Bounds from closed walks for the mass-imbalanced Hubbard model on a chain with four-rings, hexagons and six sites per cell at n = 1

Spin-½ electrons move on an infinite one-dimensional lattice with sites A, B, C, D, E and F in each cell. Each cell's bonds, with the far end's cell offset in brackets, are of four types:
  α: A–D, B–F, C–F, A–E(1), with t↑ = 1, t↓ = 0.2
  β: A–F, with t↑ = 1, t↓ = 0.2
  γ: B–D, C–E(1), with t↑ = 1, t↓ = 0.2
  δ: C–E, D–B(1), with t↑ = 2, t↓ = 0.4
Each site has three bonds.

  H = Σ_bonds [−t↑ T↑_ij − t↓ T↓_ij] + Σ_sites U d_i,

with T↑_ij = c†_i↑ c_j↑ + h.c., T↓_ij = c†_i↓ c_j↓ + h.c., n_i = n_i↑ + n_i↓ and d_i = n_i↑ n_i↓. Here U = 10. There is n = 1 electron per site, with any magnetization, and e is the ground-state energy per site. What do closed walks prove about e and ⟨d⟩?

Bounds are rounded outwards (lower ones down, upper ones up). Gaps come from the printed bounds, as does the percentage after “at least”, which is rounded down.

The Langer–Mattis bound. The lattice is bipartite, with A, B and C on one side and D, E and F on the other, so averaging over particle–hole conjugation makes every ⟨n_iσ⟩ = ½. Then b_iσ = (2n_i,−σ − 1)c_iσ has {b, b†} = 1 and ⟨{c, b†}⟩ = 0, so c and b obey Pauli's principle as two orbitals would. Since d = (c†b + b†c)/4 + n_σ/2, H is quadratic in them apart from U/4 per site, and a level ε of the spin-up hopping matrix gives the block [[ε, 25/12], [25/12, 0]] for spin up and 0.2 times that for spin down, with U shared in the ratio of the hoppings. Filling the negative levels gives
  e ≥ 2.5 − avg √(0.36ε² + 6.25),
where avg is the mean over that matrix's spectrum. Freezing the down spins on either sublattice, with equal probability, puts the up spins in a staggered potential ±5, so
  e ≤ 2.5 − avg √(0.25ε² + 6.25).

At wave number k the levels solve ε⁶ − (15 + 8 cos k)ε⁴ + (63 + 56 cos k + 8 cos 2k)ε² − 17 + 8 cos 2k = 0. Let w count the walks of j steps to each site, weighted by the product of their t. Then Σw², averaged over the start, is M_2j = avg ε^2j.
  From A (and likewise F), by j:
    1: 1 on D, F, E(1). Σw² = 3.
    2: 3 on A; 2 on B, C, B(1), C(1). Σw² = 25.
    3: 9 on D, E(1); 7 on F; 4 on D(−1), E, F(1); 2 on D(1), E(2). Σw² = 267.
    4: 25 on A; 24 on B, C, B(1), C(1); 8 on A(−1), A(1); 4 on B(−1), C(−1), B(2), C(2). Σw² = 3121.
    5: 97 on D, E(1); 73 on F; 60 on D(−1), E; 56 on F(1); 40 on D(1), E(2); 16 on F(−1); 8 on D(−2), E(−1), F(2); 4 on D(2), E(3). Σw² = 38163.
    6: 290 on B, C, B(1), C(1); 267 on A; 136 on A(−1), A(1); 92 on B(−1), C(−1), B(2), C(2); 16 on A(−2), A(2); 8 on B(−2), C(−2), B(3), C(3). Σw² = 479305.
  From B (and likewise C, D and E), by j:
    1: 2 on D(−1); 1 on D, F. Σw² = 6.
    2: 6 on B; 2 on A(−1), B(−1), A, B(1); 1 on C. Σw² = 53.
    3: 16 on D(−1); 12 on D; 9 on F; 4 on D(−2), F(−1), E; 3 on E(1); 2 on D(1), F(1). Σw² = 546.
    4: 53 on B; 28 on B(−1), B(1); 24 on A(−1), A; 20 on C; 8 on C(−1), C(1); 4 on A(−2), B(−2), A(1), B(2). Σw² = 6121.
    5: 158 on D(−1); 133 on D; 97 on F; 72 on E; 64 on D(−2); 60 on F(−1), E(1); 40 on D(1), F(1); 20 on E(−1); 12 on E(2); 8 on D(−3), F(−2); 4 on D(2), F(2). Σw² = 72446.
    6: 546 on B; 346 on B(−1), B(1); 301 on C; 290 on A(−1), A; 172 on C(−1), C(1); 92 on A(−2), A(1); 88 on B(−2), B(2); 28 on C(−2), C(2); 8 on A(−3), B(−3), A(2), B(3). Σw² = 889757.
So M_2 = (2 × 3 + 4 × 6)/6 = 5, M_4 = (2 × 25 + 4 × 53)/6 = 131/3, M_6 = (2 × 267 + 4 × 546)/6 = 453, M_8 = (2 × 3121 + 4 × 6121)/6 = 5121, M_10 = 183055/3 and M_12 = 2258819/3.

In x = ε², the square root has negative even derivatives and positive odd ones. So Gauss's quadrature overestimates its mean, and Radau's, with an extra node at x = 0, underestimates it.
  One Gauss node, at M_2: e ≥ 2.5 − √(0.36 × 5 + 6.25) ≥ −0.3373.
  One Radau node, at M_4/M_2 = 131/15 with weight M_2²/M_4 = 75/131: 2.5 − (56/131) × 2.5 − (75/131)√(0.25 × 131/15 + 6.25) gives e ≤ −0.2313.
More nodes are zeros of the orthogonal polynomials P_(j+1) = εP_j − a_j P_(j−1), with a_j = 5, 56/15, 403/105, 800/217, 3171/806, 58001/19630. An equation with ≈ has rounded coefficients, and the nodes solve the exact one. Each sum is of weight × square root, and its bound is certified from unrounded values.
  Gauss, to M_6: 21x² − 264x + 403 = 0 at 1.77797 and 10.79346; 0.64261 × 2.62489 + 0.35739 × 3.18365 ≈ 2.82459, so e ≥ −0.3246.
  Radau, to M_8: 31x² − 504x + 1593 = 0 at 4.29575 and 11.96232; 0.26784 × 2.50000 + 0.49022 × 2.70628 + 0.24194 × 3.03983 ≈ 2.73173, so e ≤ −0.2317.
  Gauss, to M_10: 26x³ − 525x² + 2622x − 1963 = 0 at 0.90546, 6.54294 and 12.74390; 0.45873 × 2.56436 + 0.37305 × 2.93351 + 0.16822 × 3.29208 ≈ 2.82449, so e ≥ −0.3245.
  Radau, to M_12: x³ − 23.147x² + 148.88x − 227.33 ≈ 0 at 2.21915, 7.80838 and 13.11949; 0.17889 × 2.50000 + 0.37988 × 2.60860 + 0.30724 × 2.86393 + 0.13399 × 3.08705 ≈ 2.73173, so e ≤ −0.2317.
Walks of 16, 24 or 32 steps give −0.3245 ≤ e ≤ −0.2317, in <0.1 s. By Radau's rule the lower formula is at most −0.3244.

Anderson's bound instead spreads one cell of H − μN over equivalent terms of an operator h on the sites A0 B0 C0 E0 F0 E1, numbered from 1, and takes its lowest level over all particle numbers. Sites are named by position, so B1 is site B of cell 1. The best weights, at μ = 5, round to
  h = −0.01 T↓_16 − 0.12 T↓_25 − 0.67 T↓_35 − 0.2 T↓_15 − 0.4 T↓_36 − 0.8 T↓_34 − 0.07 T↑_16 − 0.8 T↑_25 − 3.13 T↑_35 − T↑_15 − 2 T↑_36 − 4 T↑_34 + 1.01 d_1 + 18.99 d_5 − 0.01 d_2 + 36.57 d_3 + 3.3 d_4 + 0.14 d_6 − 0.51 n_1 − 9.49 n_5 + 0.01 n_2 − 18.29 n_3 − 1.65 n_4 − 0.07 n_6.
With 0, 1, 2, … electrons the lowest levels are about 0.00, −20.26, −29.26, −31.09, −31.63, −31.746, −31.742, −31.735, −31.63, −31.09, −29.26, −20.26, 0.00. The proved minimum gives e ≥ [−31.7456 + 5 × 6]/6 ≥ −0.2910. A separate certificate, not shown, has less rounded coefficients, and its own minimum over all particle numbers gives −0.2904.
Below, U varies, and the best bounds' gap is relative to |upper bound|. The upper bound is the better of the frozen state and a staggered Fermi sea.
U | Langer–Mattis | cluster | upper bound | gap
2.5 | −0.7550 | −0.8092 | −0.6004 | 26%
5 | −0.5359 | −0.5304 | −0.3972 | 34%
10 | −0.3245 | −0.2904 | −0.2317 | 25%
20 | −0.1748 | −0.1471 | −0.1224 | 20%
40 | −0.0894 | −0.0732 | −0.0621 | 18%
The cluster is better at U = 5, 10, 20 and 40. At large U the two formulas tend to −3.6/|U| and −2.5/|U|.

At U = 10, a matrix-product state of bond dimension 100 improves the upper bound to −0.2642, so at least 35% of the gap between the two 32-step bounds lies on the upper side. Thus −0.2904 ≤ e ≤ −0.2642. The lower bound comes from the separate certificate for the cluster. Since e is concave in U with slope ⟨d⟩, the chord to U = 20 gives ⟨d⟩ ≥ (−0.1471 + 0.2642)/10 ≥ 0.011, and that to U = 5 gives ⟨d⟩ ≤ (−0.2642 + 0.5304)/5 ≤ 0.054. Uncertified, the lower formula's slope is 0.027, and the best trial state has 0.023.